The bottom of a frustrated band on an infinite decorated chain of three sites per cell

The operator cᵢ† puts a particle on site i. H is the sum of h over all shifts of the site numbers by multiples of 3. Enclose the lowest one-particle energy E₀ for
  (a) h = (2c₁†c₃ + c₁†c₄ + 2c₂†c₃ + 2c₂†c₆ + h.c.) + c₁†c₁ + 2c₃†c₃
  (b) h = (2c₁†c₃ + c₁†c₄ + 2c₂†c₃ + 2c₂†c₆ + h.c.) + 2c₃†c₃
  (c) h = (−2c₁†c₃ + c₁†c₄ + c₂†c₃ + c₂†c₆ + h.c.) − c₁†c₁ + c₂†c₂
  (d) h = (c₁†c₃ + c₁†c₄ + c₂†c₃ + c₂†c₆ + h.c.)

Bounds are rounded outwards (lower ones down, upper ones up). Percentages come from the rounded numbers as printed.

(a) For amplitudes that gain a phase z = exp(ik) per cell, H becomes
  [1 + z + z⁻¹, 0, 2]
  [0, 0, 2 + 2z]
  [2, 2 + 2z⁻¹, 2]
Making every hopping negative can only lower E₀, as replacing ψ by |ψ| shows. The least ratio Hψ/ψ of any positive ψ is then a lower bound (Barta). With all hoppings negative and z = 1, (1, 1, 1) goes to (−3, −4, −4), so E₀ ≥ −4.

With the true signs, and x = cos k in [−1, 1], the leading minors of H + 3.4 are
  2x + 4.4 ≥ 2.4, least at x = −1
  6.8x + 14.96 ≥ 8.16, least at x = −1
  −16x² − 14.48x + 31.984 ≥ 1.504, least at x = 1
The last is never negative and the others are positive, so by Sylvester's criterion E₀ ≥ −3.4. But det(H + 3.3) = −16x² − 15.42x + 27.607 is −3.813 at x = 1, so a level lies below −3.3.

Hence −3.4 ≤ E₀ ≤ −3.3, a gap of 2.3% of the upper bound's depth below the spectrum's mean (at 1). Numerically (uncertified) E₀ ≈ −3.3723, so the upper bound has 72% of the slack.

(b) Now H(z) is
  [z + z⁻¹, 0, 2]
  [0, 0, 2 + 2z]
  [2, 2 + 2z⁻¹, 2]
With all hoppings negative and z = 1, (1, 1, 1) goes to (−4, −4, −4), so E₀ ≥ −4.

With the true signs, the leading minors of H + 3.5 are
  2x + 3.5 ≥ 1.5, least at x = −1
  7x + 12.25 ≥ 5.25, least at x = −1
  −16x² − 5.5x + 25.375 ≥ 3.875, least at x = 1
So E₀ ≥ −3.5. But det(H + 3.4) = −16x² − 6.48x + 21.624 is −0.856 at x = 1, so a level lies below −3.4.

Hence −3.5 ≤ E₀ ≤ −3.4, a gap of 2.5% of the upper bound's depth below the spectrum's mean (at 2/3). Numerically E₀ ≈ −3.4186, so the lower bound has 81% of the slack.

(c) Now H(z) is
  [−1 + z + z⁻¹, 0, −2]
  [0, 1, 1 + z]
  [−2, 1 + z⁻¹, 0]
With all hoppings negative and z = 1, (8, 2, 5) goes to (−34, −8, −20), so E₀ ≥ −17/4 = −4.25.

With the true signs, the leading minors of H + 4 are
  2x + 3 ≥ 1, least at x = −1
  10x + 15 ≥ 5, least at x = −1
  −4x² + 30x + 34 ≥ 0, least at x = −1
So E₀ ≥ −4. The determinant reaches 0. The bounds meet, so E₀ = −4.

(d) Now H(z) is
  [z + z⁻¹, 0, 1]
  [0, 0, 1 + z]
  [1, 1 + z⁻¹, 0]
With all hoppings negative and z = 1, (5, 3, 4) goes to (−14, −8, −11), so E₀ ≥ −14/5 = −2.8.

With the true signs, the leading minors of H + 2.5 are
  2x + 2.5 ≥ 0.5, least at x = −1
  5x + 6.25 ≥ 1.25, least at x = −1
  −4x² + 3.5x + 8.125 ≥ 0.625, least at x = −1
So E₀ ≥ −2.5. But det(H + 2.4) = −4x² + 2.72x + 6.624 is −0.096 at x = −1, so a level lies below −2.4.

Hence −2.5 ≤ E₀ ≤ −2.4, a gap of 4.2% of the upper bound's depth below the spectrum's mean (at 0). Numerically E₀ ≈ −2.4142, so the lower bound has 86% of the slack.